Heat-bath dynamics of sequences of 4 letters with forbidden neighbours

Each site of an infinite chain holds one of a, b, c, d. There may be no string bd, ca, cb or da. All allowed configurations have equal weight. At rate 1 each site is redrawn given all the others. Bound the generator's gap Δ in equilibrium.

All bounds are rounded outwards (lower ones down, upper ones up). The percentage width comes from the printed bounds, as does the percentage after “at least”, which is rounded down.

Minus the generator is H = Σhᵢ, with projectors hᵢ = 1 − (conditional average over site i). In each context, with a dot for that site, the odds of a:b:c:d are
1:1:0:0 in a·a b·a b·b
1:1:0:1 in a·b
1:1:1:1 in a·c
1:0:1:1 in a·d
1:1:1:0 in b·c
1:0:1:0 in b·d
0:0:1:1 in c·c c·d d·d
0:1:0:1 in d·b
0:1:1:1 in d·c
Elsewhere its value is forced.
The moves connect all fillings of 3 or more sites, so only constants are invariant.

H² is H plus anticommutators, and only nearby ones can be negative. They obey {hᵢ,hⱼ} ≥ −c(hᵢ + hⱼ), with c the largest canonical correlation below 1 between the two sites, given the rest. The leading cases, one for each nonzero value:
context | joint weights | c²
a··a | [[1,1,0,0], [1,1,0,0], [0,0,0,0], [0,1,0,0]] | 1/6
a··b | [[1,1,0,1], [1,1,0,0], [0,0,0,1], [0,1,0,1]] | 36x² − 17x + 1 = 0, x = (17 + √145)/72
a··c | [[1,1,1,1], [1,1,1,0], [0,0,1,1], [0,1,1,1]] | (4x − 1)(1296x² − 81x + 1) = 0, x = 1/4
a··d | [[1,0,1,1], [1,0,1,0], [0,0,1,1], [0,0,1,1]] | 144x² − 46x + 1 = 0, x = (23 + √385)/144
b··b | [[1,1,0,1], [1,1,0,0], [0,0,0,1], [0,0,0,0]] | 1/2
d··b | [[0,0,0,0], [1,1,0,0], [0,0,0,1], [0,1,0,1]] | 16x² − 12x + 1 = 0, x = (3 + √5)/8
So c ≤ 0.81: H² ≥ (1 − 2c)H has coefficient −0.62 and fails.

The transfer matrix on a, b, c, d is [[1,1,1,1], [1,1,1,0], [0,0,1,1], [0,1,1,1]]. From (x − 1)(x³ − 3x² + x − 1) = 0 its top eigenvalue is 2.769, with left vector (1, 1.769, 2.769, 2.130) and right (1, 0.7693, 0.3611, 0.6389). Unrounded, these give P(aa) = 0.0765, P(ab) = 0.0588, P(ac) = 0.0276, P(ad) = 0.0489, P(ba) = 0.135, P(bb) = 0.104, P(bc) = 0.0489, P(cc) = 0.0765, P(cd) = 0.135, P(db) = 0.125, P(dc) = 0.0588, P(dd) = 0.104, which add up to 1 before rounding.

Upper bounds. A test function Σₓe^(ikx)uₓ gives Δ ≤ f/S, its Dirichlet form over its variance, per site. Below, [w] is 1 where the string w occurs and 0 elsewhere. For u = [a] − [c] at k = 0, f sums probability × rate × |change|² over one direction of each move that contributes: a(b→a)a 0.0276 × 1/2 × 1; a(b→a)b 0.0212 × 1/3 × 1; a(b→a)c 0.00997 × 1/4 × 1; a(c→a)c 0.00997 × 1/4 × 4; a(c→a)d 0.0176 × 1/3 × 4; a(c→b)c 0.00997 × 1/4 × 1; a(d→a)b 0.0212 × 1/3 × 1; a(d→a)c 0.00997 × 1/4 × 1; a(d→a)d 0.0176 × 1/3 × 1; a(d→c)c 0.00997 × 1/4 × 1; a(d→c)d 0.0176 × 1/3 × 1; b(b→a)a 0.0489 × 1/2 × 1; b(b→a)b 0.0376 × 1/2 × 1; b(b→a)c 0.0176 × 1/3 × 1; b(c→a)c 0.0176 × 1/3 × 4; b(c→a)d 0.0312 × 1/2 × 4; b(c→b)c 0.0176 × 1/3 × 1; c(d→c)c 0.0276 × 1/2 × 1; c(d→c)d 0.0489 × 1/2 × 1; d(c→b)c 0.0212 × 1/3 × 1; d(d→c)c 0.0212 × 1/3 × 1; d(d→c)d 0.0376 × 1/2 × 1. S is the Fourier sum of the covariances at all distances, and both come from unrounded values. The best few distinct bounds from each length of string, with k the best multiple of π/2 or π/3 for each u:
u | mean | covariance at distance 0, 1, … | k | S | f | Δ ≤
[a] | 0.212 | 0.167, 0.0316, 0.0104 | 0 | 0.267 | 0.118 | 0.442
[a] − [c] | 0 | 0.424, 0.125, 0.0706 | 0 | 0.902 | 0.295 | 0.328
[a] − [d] | −0.0765 | 0.494, 0.126, 0.0128 | 0 | 0.790 | 0.276 | 0.350
[b] − [d] | 0 | 0.576, 0.0828, −0.00260 | 0 | 0.749 | 0.333 | 0.445
[ba] | 0.135 | 0.117, −0.0183, −0.000663 | 0 | 0.0808 | 0.0600 | 0.743
[db] | 0.125 | 0.110, −0.0157, −0.0157 | π/3 | 0.1176 | 0.05095 | 0.434
Optimizing u on 2, 3, 4, 5 sites (8, 22, 61, 169 parameters, 0.1 s) gives Δ ≤ 0.1571, 0.15059, 0.15044, 0.15043 at k = 0.

Lower bounds. Let εₘ be the least nonzero level of m consecutive terms with the worst fixed boundary. Terms more than 1 apart commute, so their products are ≥ 0, and ‖h‖ ≤ 1. Squaring the block and adding its translates, as Knabe did, then gives Δ ≥ (mεₘ − 1)/(m − 1), which no length below makes positive. A semidefinite program also finds a γ for which H² − γH splits into positive m-term pieces and positive distant products, so Δ ≥ γ.
m | largest matrix | εₘ ≥ | that boundary | unknowns in the program | γ | seconds
2 | 12 | 0.1909 | d…b | 26 | fails (≈ −0.32) | 0.06
3 | 34 | 0.1612 | d…b | 293 | 0.103 | 0.2
4 | 95 | 0.1489 | c…b | 2534 | 0.15018 | 5
5 | 264 | 0.1399 | c…a | – | not run | 0.2

So 0.15018 ≤ Δ ≤ 0.15043, a width of 0.17% of the upper bound. The level ε₅ ≤ 0.1400, with 3, 25, 44, 25, 3% of its energy on successive terms, lies at least 6.7% below Δ: the ends put it inside the bulk gap.